Bazley's bounds for two electrons on a 3-sphere

Two electrons on the surface of a 3-sphere in ℝ⁴ have H = −½(∇₁² + ∇₂²) + V, with V = 5/r along the chord r, for unit radius. For a radius of 5 bohr the energy is E/25 hartree. E is the third level of symmetry ³P°, whose states are functions of r times z₁ − z₂.

Bounds are rounded outwards (lower ones down, upper ones up). Gaps and other percentages come from the printed numbers.

Write the state as f(r) times the free state with orbital momenta 0 and 1. On f, H = 3/2 + K + V, and means ⟨…⟩ have the weight r⁴(4 − r²)^(1/2) on [0, 2]. Here Krᵏ = ¼k(k + 6) rᵏ − k(k + 3) rᵏ⁻², so Kr² = −10 + 4r² and Kr⁴ = −28r² + 10r⁴. ⟨Krᵏ⟩ = 0 and ⟨r⟩ = μ = (512/105)/π ≈ 1.552140 give ⟨r²⟩ = 5/2, ⟨r³⟩ = (8/3)μ, ⟨r⁴⟩ = 7, ⟨r⁵⟩ = (256/33)μ, ⟨r⁶⟩ = 21, ⟨r⁷⟩ = (10240/429)μ, ⟨r⁸⟩ = 66 and ⟨r⁹⟩ = (32768/429)μ.

K has eigenfunctions f₀ = 1, f₁ = 1 − (2/5)r² and f₂ = 1 − r² + (3/14)r⁴, at 0, 4 and 10, and ⟨f₁²⟩ = ⟨1 − (4/5)r² + (4/25)r⁴⟩ = 1 − 2 + 28/25 = 3/25 and ⟨f₂²⟩ = ⟨1 − 2r² + (10/7)r⁴ − (3/7)r⁶ + (9/196)r⁸⟩ = 1 − 5 + 10 − 9 + 297/98 = 3/98. If P projects on the first n, Schwarz's inequality gives Bazley's V ≥ P(PV⁻¹P)⁻¹P. K plus this smaller operator is an n × n matrix with all other levels untouched, so its levels are lower bounds. V⁻¹ = r/5 needs
⟨f₀|r|f₀⟩ = ⟨r⟩ = μ
⟨f₀|r|f₁⟩ = ⟨r − (2/5)r³⟩ = μ − (16/15)μ = −(1/15)μ
⟨f₁|r|f₁⟩ = ⟨r − (4/5)r³ + (4/25)r⁵⟩ = μ − (32/15)μ + (1024/825)μ = (89/825)μ
⟨f₀|r|f₂⟩ = ⟨r − r³ + (3/14)r⁵⟩ = μ − (8/3)μ + (128/77)μ = −(1/231)μ
⟨f₁|r|f₂⟩ = ⟨r − (7/5)r³ + (43/70)r⁵ − (3/35)r⁷⟩ = μ − (56/15)μ + (5504/1155)μ − (2048/1001)μ = −(19/1365)μ
⟨f₂|r|f₂⟩ = ⟨r − 2r³ + (10/7)r⁵ − (3/7)r⁷ + (9/196)r⁹⟩ = μ − (16/3)μ + (2560/231)μ − (10240/1001)μ + (24576/7007)μ = (557/21021)μ.
Normalized, V⁻¹ ≈ [[0.3104, −0.05974, −0.007681], [−0.05974, 0.2791, −0.07129], [−0.007681, −0.07129, 0.2687]], which is inverted before rounding.
For n = 3, inverting and adding K gives [[3.384, 0.804, 0.310], [0.804, 8.035, 1.093], [0.310, 1.093, 14.021]], with third eigenvalue 14.233 < 18, so E − 3/2 ≥ 14.232.

Rayleigh–Ritz in the same functions gives upper bounds. Here are the bounds on E − 3/2, with gaps relative to V's shift of this level, about 4.52.
n | lower | upper | gap
3 | 14.232 | 14.965 | 16%
4 | 14.452 | 14.547 | 2.1%
8 | 14.5129 | 14.5177 | 0.11%
16 | 14.51675 | 14.51707 | 0.0071%
32 | 14.517024 | 14.517046 | 0.00049%
The last step divides the gap by 0.0071/0.00049 ≈ 14 ≈ 2^3.8, and 93% of the rest is the lower bound's, measured from the middle of the final enclosure. Even functions miss the cusp f′(0)/f(0) = 5/4. Inner projections and Rayleigh–Ritz on 8 powers of r, odd ones included (30 ms), give 14.51704445125 ≤ E − 3/2 ≤ 14.51704445128. Altogether 16.01704445125 ≤ E ≤ 16.01704445128.